Testing the harmonic approximation for a cubic-plus-quartic potential on the line

(a) A particle on the line has H = −d²/dx² + V with V = 2x⁴ − |x|³ (ħ²/2m = 1). E₀ is its lowest energy. Let C be the estimate of E₀ from the harmonic approximation at the minimum of V. Prove or refute the claim E₀ ≥ C.
(b) E₀ is its lowest energy among odd states. The rest is as in (a).

Bounds are rounded outwards (lower ones down, upper ones up), and in the proof C is rounded towards E₀. Gaps and percentages come from the rounded numbers as printed.

(a) The ground state has no node, so work among even states. By symmetry all formulas are written for x > 0.

V has its least value −27/2048 at x = 3/8, where its second derivative in x is 9/8. So C = −27/2048 + (3/4) = 1509/2048 < 0.737.

For real W(x), integrating ‖ψ′ + Wψ‖² by parts gives H = A†A + U, with A = d/dx + W and U = V + W′ − W² (W(0) = 0 leaves no boundary term). As A†A ≥ 0, E₀ ≥ inf U, and a number lies under U if the difference can be written with no negative term. With W = bx² + ax, U = (2 − b²)x⁴ − (2ab + 1)x³ − a²x² + 2bx + a, and inf U is largest near a = 0.904 and b = 0.473. For W = 2x²/3 + 5x/6,
  W′ = 4x/3 + 5/6 and W² = 4x⁴/9 + 10x³/9 + 25x²/36
  U = 14x⁴/9 − 19x³/9 − 25x²/36 + 4x/3 + 5/6
  U − 5/6 = 14x⁴/9 − 19x³/9 − 25x²/36 + 4x/3 = (14/9)x²(x − 1)² + x(x − 9/8)² + 13x/192 ≥ 0
so E₀ ≥ 5/6 > 0.833. That exceeds C, so the claim is true here.

Upper bound. The mean energy of any trial state is at least E₀. The state ψ = e^(−a²x²/2) has ⟨xⁿ⁺²⟩/⟨xⁿ⟩ = (n + 1)/(2a²) and ⟨x⟩ = 1/(√π·a), and kinetic energy a²/2. So ⟨H⟩ = a²/2 + 3/(2a⁴) − 1/(√π·a³), which has a minimum near a = 1.25, and a = 5/4 gives E₀ ≤ 25/32 + 384/625 − 64/(125√π) < 1.107.

So 0.833 ≤ E₀ ≤ 1.107, a gap of 25% of the zero-point energy (1.08). Numerically (uncertified) E₀ ≈ 1.0715. On the same scale the lower bound misses it by 22%, and the upper by 3.3%. C ≈ 0.7368 lies below the numerical E₀ by 31% of that scale.

(b) Writing ψ = xf(|x|) makes f a radial function in 3 dimensions, with ∇²f = f″ + 2f′/x and weight x². Below, x stands for |x|.

V has its least value −27/2048 at x = 3/8, where its second derivative in x is 9/8. So C = −27/2048 + (3/4) = 1509/2048 < 0.74.

For real W(x), integrating ‖f′ + Wf‖² by parts gives H = A†A + U, with A = d/dx + W and U = V + div W − W², where div W = W′ + 2W/x (it is enough to treat f that vanish near x = 0). With W = ax, U = 2x⁴ − x³ − a²x² + 3a, and inf U is largest near a = 1.55. For W = 3x/2,
  div W = 9/2 and W² = 9x²/4
  U = 2x⁴ − x³ − 9x²/4 + 9/2
  U − 16/5 = 2x⁴ − x³ − 9x²/4 + 13/10 = (x − 1)²(2x² + 3x + 1/2) + (5/4)(x − 4/5)² ≥ 0
so E₀ ≥ 16/5 = 3.2. That exceeds C, so the claim is true here.

Upper bound. The state f = e^(−a²x²/2) has ⟨xⁿ⁺²⟩/⟨xⁿ⟩ = (n + 3)/(2a²) and ⟨x⟩ = 2/(√π·a), and kinetic energy 3a²/2. So ⟨H⟩ = 3a²/2 + 15/(2a⁴) − 4/(√π·a³), which has a minimum near a = 1.38, and a = 4/3 gives E₀ ≤ 8/3 + 1215/512 − 27/(16√π) < 4.09.

So 3.20 ≤ E₀ ≤ 4.09, a gap of 22% of the height above the bottom of the well (4.00). Numerically (uncertified) E₀ ≈ 3.990. On the same scale the lower bound misses it by 20%, and the upper by 2.5%. C ≈ 0.737 lies below the numerical E₀ by 81% of that scale.